Heat-bath dynamics of the paths of a 3-state Markov chain

A doubly infinite sequence of the letters a, b, c is a stationary Markov chain, whose transition matrix is [[2,1,2], [3,0,2], [1,2,2]]/5. At rate 1 each site is redrawn given all the others. Bound the generator's gap Δ in equilibrium.

All bounds are rounded outwards (lower ones down, upper ones up). The percentage width comes from the printed bounds.

Minus the generator is H = Σhᵢ, with projectors hᵢ = 1 − (conditional average over site i). In each context, with a dot for that site, the odds of a:b:c are
4:3:2 in a·a
1:0:2 in a·b
2:1:2 in a·c
3:0:1 in b·a
3:0:4 in b·b
3:0:2 in b·c
1:3:1 in c·a
1:0:4 in c·b
1:2:2 in c·c
The moves connect all fillings of 2 or more sites, so only constants are invariant.

Path coupling gives Δ ≥ κ if a one-site difference between two copies always heals faster, by κ, than it spreads. The same update rule extends to forbidden configurations, so the copies may pass through those. The difference heals at rate 1, and spreads at the total variation by which it shifts a neighbour's law. When the site beyond is a, b, c, that is:
difference | left | right | worst total
a/b | 4/9, 9/28, 3/5 | 1/3, 2/21, 1/5 | 14/15
a/c | 8/45, 3/20, 1/5 | 4/15, 2/15, 1/5 | 7/15
b/c | 4/15, 6/35, 2/5 | 3/5, 8/35, 2/5 | 1
So κ = 1 − 1 = 0, which fails.

H² is H plus anticommutators, and only nearby ones can be negative. They obey {hᵢ,hⱼ} ≥ −c(hᵢ + hⱼ), with c the largest canonical correlation below 1 between the two sites, given the rest. The leading cases, one for each nonzero value:
context | joint weights | c²
a··a | [[4,3,2], [3,0,1], [2,6,2]] | 0.222
a··b | [[4,0,8], [3,0,4], [2,0,8]] | 0.0364
a··c | [[4,2,4], [3,0,2], [2,4,4]] | 7/45
b··a | [[12,9,6], [0,0,0], [4,12,4]] | 0.0824
b··b | [[3,0,6], [0,0,0], [1,0,4]] | 6²/(9·5·4·10) = 1/50
b··c | [[6,3,6], [0,0,0], [2,4,4]] | 9/140
c··a | [[4,3,2], [12,0,4], [4,12,4]] | 7/20
c··b | [[1,0,2], [3,0,4], [1,0,4]] | 8/175
c··c | [[2,1,2], [6,0,4], [2,4,4]] | 6/25
So c ≤ 0.592: H² ≥ (1 − 2c)H has coefficient −0.184 and fails.

The transfer matrix on a, b, c is [[2,1,2], [3,0,2], [1,2,2]]/5. From (5x + 1)x(x − 1) = 0 its top eigenvalue is 1, with left vector (11, 7, 12) and right (1, 1, 1). So P(aa) = 11/75, P(ab) = 11/150, P(ac) = 11/75, P(ba) = 7/50, P(bc) = 7/75, P(ca) = 2/25, P(cb) = 4/25, P(cc) = 4/25.

Upper bounds. A test function Σₓe^(ikx)uₓ gives Δ ≤ f/S, its Dirichlet form over its variance, per site. Below, [w] is 1 where the string w occurs and 0 elsewhere. For u = [b] at k = π, f sums probability × rate × |change|² over one direction of each move that contributes: a(b→a)a 11/250 × 4/9 × 1; a(b→a)c 11/375 × 2/5 × 1; a(c→b)a 11/375 × 1/3 × 1; a(c→b)c 22/375 × 1/5 × 1; c(b→a) 4/25 × 1/5 × 1; c(c→b)a 4/125 × 3/5 × 1; c(c→b)c 8/125 × 2/5 × 1. S is the Fourier sum of the covariances at all distances, and both come from unrounded values. The best few distinct bounds from each length of string, with k the best multiple of π/2 or π/3 for each u:
u | mean | covariance at distance 0, 1, … | k | S | f | Δ ≤
[b] | 7/30 | 161/900, −49/900, 49/4500 | π | 63/200 | 81/625 | 72/175
[a] − [b] | 2/15 | 131/225, −19/225, 19/1125 | π | 119/150 | 0.460 | 0.580
[a] − [c] | −1/30 | 689/900, 71/900, −71/4500 | 0 | 1211/1350 | 0.691 | 0.771
[b] − [c] | −1/6 | 109/180, −109/900, 109/4500 | π | 109/120 | 0.469 | 0.517
[ba] | 7/50 | 301/2500, −49/2500, −7/2500 | π | 763/5000 | 901/7500 | 0.788
[cb] | 4/25 | 84/625, −16/625, 0 | π | 116/625 | 704/5625 | 176/261
[cba] | 12/125 | 0.0868, −144/15625, −144/15625 | π | 0.0868 | 0.0902 | 1.04
[ccb] | 8/125 | 936/15625, −64/15625, −64/15625 | π | 936/15625 | 0.073728 | 16/13
Optimizing u on 2, 3, 4, 5, 6 sites (5, 14, 38, 104, 284 parameters, 0.3 s) gives Δ ≤ 0.406, 0.38667, 0.38645, 0.38645, 0.38645 at k = π.

Lower bounds. Let εₘ be the least nonzero level of m consecutive terms with the worst fixed boundary. Terms more than 1 apart commute, so their products are ≥ 0, and ‖h‖ ≤ 1. Squaring the block and adding its translates, as Knabe did, then gives Δ ≥ (mεₘ − 1)/(m − 1). Gosset and Mozgunov's weights j(m + 1 − j) on the terms give (35/32)(ε₅ − 1/7) at m = 5. A semidefinite program also finds a γ for which H² − γH splits into positive m-term pieces and positive distant products, so Δ ≥ γ.
m | largest matrix | εₘ ≥ | that boundary | Knabe | Gosset–Mozgunov | unknowns in the program | γ | seconds
2 | 8 | 0.4083 | c…a | none | none | 17 | 0.121 | 0.04
3 | 22 | 0.3961 | c…a | 0.0941 | 0.133 | 178 | 0.374 | 0.08
4 | 60 | 0.3965 | c…a | 0.195 | 0.233 | 1470 | 0.38632 | 1
5 | 164 | 0.3935 | c…a | 0.241 | 0.274 | – | not run | 0.08

So 0.38632 ≤ Δ ≤ 0.38645, a width of 0.034% of the upper bound.